Be³⁺ in a narrow cone with a harmonic potential and a Robin wall: Temple and Lehmann bounds

In atomic units, H = −½∇² − 4/r + 8r² acts in the 3D continuum region r < 0.5, cos θ > √(3/5), with ∂ψ/∂r = −0.25ψ at r = 0.5 and ψ = 0 on the cone. Enclose E, the second level with the angular factor 5cos³θ − 3cos θ. Levels are counted within that sector.

Bounds, including intermediate ones, are rounded outwards (lower ones down, upper ones up). Gaps and percentages come from the printed numbers.

If E < ρ ≤ E₃, the third level, then (H − E)(H − ρ) ≥ 0. That gives Temple's E ≥ ⟨H⟩ − variance/(ρ − ⟨H⟩) whenever ⟨H⟩ < ρ. A polynomial with two nodes whose local energy Hψ/ψ is proved to exceed 272 shows that E₃ does too. Take ρ = 272.

The angular factor is an eigenfunction of the angular Laplacian with eigenvalue −12. Put r = ½x and write the radial function as r³ f(x). On 0 < x < 1,
  Hf = [−2x f″ − 16f′ − (8 − 2x³)f]/x.
The measure is x⁸ dx, and f needs f′(1) = −(25/8)f(1). The first three basis functions are
  f₁ = 33 − 25x,  Hf₁ = 136/x + 200 + 66x² − 50x³
  f₂ = 41x − 33x²,  Hf₂ = −656/x + 860 + 264x + 82x³ − 66x⁴
  f₃ = 49x² − 41x³,  Hf₃ = −1764 + 2068x + 328x² + 98x⁴ − 82x⁵
i, j | ⟨fᵢ, fⱼ⟩ | ⟨fᵢ, Hfⱼ⟩ | ⟨Hfᵢ, Hfⱼ⟩
1, 1 | 141/11 | 50978/117 | 685099084/45045
1, 2 | 2611/220 | 3348743/8190 | 546557657/36036
2, 2 | 3171/286 | 325634/819 | ≈17198.9985
1, 3 | 859/78 | 524456/1365 | 4638431855/306306
2, 3 | 11321/1092 | 600667/1560 | 3412605181/180180
3, 3 | 1903/195 | 390790921/1021020 | 717097066/31977

The 2×2 secular equation ε² − 175.272ε + 4778.77 ≈ 0 has roots 33.773 and 141.50 (rounded up), so E ≤ 141.50. Lehmann's vector, which maximizes the Temple bound, is near
  f = 11f₁ − 12f₂ = 363 − 767x + 396x²,
  Hf = 9368/x − 8120 − 3168x + 726x² − 1534x³ + 792x⁴,
with ⟨H⟩ ≈ 141.1 and variance 1833. Subtracting 1833/130.9 ≈ 14.0 gives E ≥ 127.1.
The 3×3 secular equation ε³ − 469.434ε² + 55392.7ε − 1.37374e6 ≈ 0 has roots 33.769, 135.56 and 300.12 (rounded up), so E ≤ 135.56. Lehmann's vector is near
  f = 32f₁ − 56f₂ + 23f₃ = 1056 − 3096x + 2975x² − 943x³,
  Hf = 41088/x − 82332 + 32780x + 9656x² − 6192x³ + 5950x⁴ − 1886x⁵,
with ⟨H⟩ ≈ 135.774 and variance 131.10. Subtracting 131.10/136.23 ≈ 0.962 gives E ≥ 134.812.

More polynomials close the gap, which is given relative to Δ = E₃ − E ≈ 137:
functions | Ritz upper | Temple with Ritz's vector | Lehmann lower | gap/Δ | seconds
2 | 142 | 127 | 127 | 0.11 | 0.002
3 | 135.56 | 134.73 | 134.87 | 0.0050 | 0.004
4 | 135.26 | 134.89 | 135.08 | 0.0013 | 0.005
5 | 135.1931 | 135.1887 | 135.1907 | 1.8e-5 | 0.006
7 | 135.1923581 | 135.1923514 | 135.1923538 | 3.1e-8 | 0.01

At ρ = 272, raising the lower bound from 134.87 to 135.1923538 closes 47% of the 3-function gap.

Local-energy bounds on the same level with ∂ψ/∂r = −σψ at r = 0.5:
σ | lower | upper
0 | 134.59 | 134.60
2 | 139.38 | 139.39
20 | 170.51 | 170.52
∞ (ψ = 0) | 202.89 | 202.90